A particle in a convex octagon

The vertices are A(0, 0), B(1, 0), C(4, 1), D(6, 2), E(9, 4), F(7, 5), G(1, 6) and H(0, 4). Bound the lowest eigenvalue λ of the continuum −∇² with hard walls.

Bounds are rounded outwards (lower ones down, upper ones up), and mean energies are rounded up. Gaps and errors come from the printed bounds.

Each side has a linear function d that vanishes on it, and a point's distance from it is d/|∇d|.

side | function | length | value at (3, 3) | length/distance
AB | d₁ = y | 1 | 3 | 1/3
BC | d₂ = 3y + 1 − x | √10 | 7 | 10/7
CD | d₃ = 2y + 2 − x | √5 | 5 | 1
DE | d₄ = 3y + 6 − 2x | √13 | 9 | 13/9
EF | d₅ = 17 − x − 2y | √5 | 8 | 5/8
FG | d₆ = 37 − x − 6y | √37 | 16 | 37/16
GH | d₇ = 2x + 4 − y | √5 | 7 | 5/7
HA | d₈ = x | 4 | 3 | 4/3

The area is S = 33.5, the perimeter P = 24.559, and the last column adds up to Q = 9.1915. As 2d₂ + d₆ + 3d₈ = 39, the inradius is R ≤ 39/(2√10 + √37 + 3) ≤ 2.532. With j = 2.4048255… the first zero of J₀, the classical inequalities for convex regions give:

name | inequality | bound
Hersch | λ ≥ (π/2R)² | 0.3848
Makai | λ ≥ (πP/4S)² | 0.3315
Faber–Krahn | λ ≥ πj²/S | 0.5423
Pólya–Szegő | λ ≤ j²Q/2S | 0.7934
Pólya | λ ≤ (πP/2S)² | 1.327

Next, |∇ψ|² = (1/13)(2∂xψ + 3∂yψ)² + (1/13)(3∂xψ − 2∂yψ)². The longest chords in these directions are (37/20)×(2, 3) (between A and (37/10, 111/20)) and (11/6)×(3, −2) (between G and (13/2, 7/3)). On a chord t×v, the squared derivative along v costs at least π²/t², so λ ≥ π²(400/17797 + 36/1573) ≥ 0.4477.

Barta's bound is the infimum of −∇²φ/φ for a positive φ. With φ = d₁^0.3 d₂^0.1 d₃^0.6 d₄^0.4 d₅^0.1 d₆^0.9 d₇^0.5 d₈^0.5 that ratio is

0.21/d₁² + 0.9/d₂² + 1.2/d₃² + 3.12/d₄² + 0.45/d₅² + 3.33/d₆² + 1.25/d₇² + 0.25/d₈² − 0.18/(d₁d₂) − 0.72/(d₁d₃) − 0.72/(d₁d₄) + 0.12/(d₁d₅) + 3.24/(d₁d₆) + 0.3/(d₁d₇) − 0.84/(d₂d₃) − 0.88/(d₂d₄) + 0.1/(d₂d₅) + 3.06/(d₂d₆) + 0.5/(d₂d₇) + 0.1/(d₂d₈) − 3.84/(d₃d₄) + 0.36/(d₃d₅) + 11.88/(d₃d₆) + 2.4/(d₃d₇) + 0.6/(d₃d₈) + 0.32/(d₄d₅) + 11.52/(d₄d₆) + 2.8/(d₄d₇) + 0.8/(d₄d₈) − 2.34/(d₅d₆) + 0.1/(d₅d₈) − 3.6/(d₆d₇) + 0.9/(d₆d₈) − 1/(d₇d₈).

Exact Bernstein coefficients on 42 triangles show it to be at least 0.467. At (2.5, 3.2), where d = (3.2, 8.1, 5.9, 10.6, 8.1, 15.3, 5.8, 2.5), it is 0.4684. This bound is below Faber–Krahn's.

Crouzeix–Raviart elements prove λ₂ ≥ 1.31, so Temple's bound is mean − variance/(1.31 − mean). The trial states are d₁d₂d₃d₄d₅d₆d₇d₈ times a polynomial. The mean energy and variance below belong to the polynomial that is best for Temple, and Rayleigh's upper bound has its own.

degree | terms | mean | variance | Temple | Rayleigh | gap/Rayleigh | time
0 | 1 | 0.9131 | 0.507 | no bound | 0.9131 | – | 7 ms
1 | 3 | 0.8653 | 0.475 | no bound | 0.8362 | – | 9 ms
2 | 6 | 0.8137 | 0.3863 | 0.0353 | 0.7706 | 95% | 10 ms
4 | 15 | 0.7970 | 0.3258 | 0.1619 | 0.7178 | 77% | 20 ms
6 | 28 | 0.7870 | 0.2939 | 0.2250 | 0.6952 | 68% | 30 ms
8 | 45 | 0.7814 | 0.2755 | 0.2602 | 0.6842 | 62% | 50 ms

Lehmann–Goerisch with 1151 quintic finite-element functions gives 0.6718096 ≤ λ ≤ 0.6718100. Measured from the latter, Temple's error at degree 8 is about 33 times Rayleigh's. At D, with 172.9°, ψ grows as r^1.04, but these polynomials as r².